The mean square radius and mean inverse radius of a quark pair in the Cornell potential, for l = 0

One particle moves in the 3D continuum with H = −½∇² + V, where V = −1/(4r) + r. Its lowest state with angular momentum l = 0 is ψ, with energy E₀. Enclose the mean square radius ⟨r²⟩ and the mean inverse radius ⟨1/r⟩, using trial functions that are exp(−κr) times a polynomial of n terms. Bounds are rounded outwards. Widths are taken from the printed bounds; other table entries, intermediate steps and diagnostics use unrounded values.

The bound τ is rounded up, except where it multiplies another number. The table's energies E are rounded up too.

As r is convex in 1/r, it lies above its tangent at r = 3/2, 3 − 9/(4r). So V ≥ 3 − 5/(2r), and the second l = 0 level is at least β = 3 − (5/2)²/8 = 71/32 ≈ 2.218.

Take the radial trial function φ = (1 + 2r)g, with g = exp(−7r/4). Averages over the density g²r² are [rᵏ] = (k + 2)!/(2×(7/2)ᵏ). Hφ = hg, with h = −1/(2r) + 159/32 − 33r/16 + 2r². The squared norm is 1 + 24/7 + 192/49 = 409/49, while [(1 + 2r)h] = −7/8 + 127/32 + 27/4 − 102/49 + 1920/343 = 146637/10976 ≈ 13.3598 and [h²] = 49/32 − 1113/128 + 27393/1024 − 17277/896 + 18531/784 − 3960/343 + 23040/2401 ≈ 21.9918. So E ≈ 1.6006, which before rounding leaves the variance σ² ≈ 0.072924. By Temple and Eckart, φ's angle to ψ has tan θ ≤ τ = σ/(β − E) = 0.27004/0.61819 ≈ 0.437.

A small angle alone does not bound an unbounded A. But expanding ⟨ψ|A|φ⟩ about either state shows that their means differ by at most τ(Δ + Δ_ψ), where Δ and Δ_ψ are the standard deviations of A in φ and ψ. For A = r², φ has ⟨A⟩ = 38832/20041 ≈ 1.938 and ⟨A²⟩ ≈ 7.8422, so Δ = 2.022. The gap limits ψ's spread: Aψ's excited part has the energy ½⟨A′²⟩, so Δ_ψ² ≤ ⟨A′²⟩/(2(β − E)) = 3.235⟨r²⟩. The unknown X = ⟨r²⟩ then obeys X ≤ 2.821 + 0.7857√X, so X ≤ 4.485. From below, A ≥ 0 is enough (Weinhold): ⟨A⟩ ≥ ⟨ψ|A|φ⟩²/1.938 ≥ (1.938 − 0.4368×2.022)²/(1.938(1 + τ²)) ≈ 0.4818.

For A = 1/r, φ has ⟨A⟩ = 1799/1636 ≈ 1.100 and ⟨A²⟩ = 6713/3272, so Δ = 0.9179. For l = 0, the kinetic energy T obeys T/2 − 1/(4r) ≥ −1/16, so T ≤ 2(H + 1/16), and Hardy's 1/r² ≤ 8T gives Δ_ψ² ≤ 26.61 − ⟨A⟩² ≤ 5.145², with the lower bound found next. So ⟨A⟩ ≤ 1.100 + 0.4368×(0.9179 + 5.145) ≈ 3.749. From below, A ≥ 0 is enough (Weinhold): ⟨A⟩ ≥ ⟨ψ|A|φ⟩²/1.100 ≥ (1.100 − 0.4368×0.9179)²/(1.100(1 + τ²)) ≈ 0.3727.

Each row takes the round κ with the least τ, in a range set by a numerical estimate of ⟨r⟩, with round coefficients up to n = 2 and Ritz vectors beyond, all evaluated in exact rationals. The times leave out the search:
n | κ | ms | E | σ | τ | ⟨r²⟩ in φ | in ψ | ⟨1/r⟩ in φ | in ψ
1 | 1 | 0.4 | 1.75000 | 0.750 | 1.61 | 3.000 | [0.0, 25.7] | 1.000 | [0.0, 11.3]
2 | 7/4 | 0.5 | 1.60057 | 0.270 | 0.437 | 1.938 | [0.48, 4.49] | 1.100 | [0.37, 3.75]
3 | 7/3 | 1 | 1.58292 | 0.0880 | 0.139 | 1.665 | [1.22, 2.26] | 1.149 | [0.88, 1.98]
4 | 2 | 1 | 1.58081 | 0.0832 | 0.131 | 1.609 | [1.22, 2.14] | 1.152 | [0.90, 1.94]
6 | 7/2 | 2 | 1.58058 | 0.00685 | 0.0108 | 1.604 | [1.572, 1.645] | 1.152 | [1.131, 1.216]
8 | 10/3 | 4 | 1.58057 | 0.00152 | 0.00239 | 1.604 | [1.596, 1.613] | 1.152 | [1.147, 1.167]
12 | 10/3 | 7 | 1.58057 | 1.00×10⁻⁵ | 1.58×10⁻⁵ | 1.60376 | [1.60371, 1.60382] | 1.15210 | [1.15206, 1.15220]

The last intervals are 0.0069% and 0.012% of their middles wide. Finite differences (uncertified) give ⟨r²⟩ = 1.604 and ⟨1/r⟩ = 1.152, and the rest of the spectrum from 3.06, so β keeps 43% of the gap. The worked φ's true tan θ is 0.11, against 0.44. For ⟨r²⟩, the true Δ_ψ is 1.47, against the last row's bound of 2.25.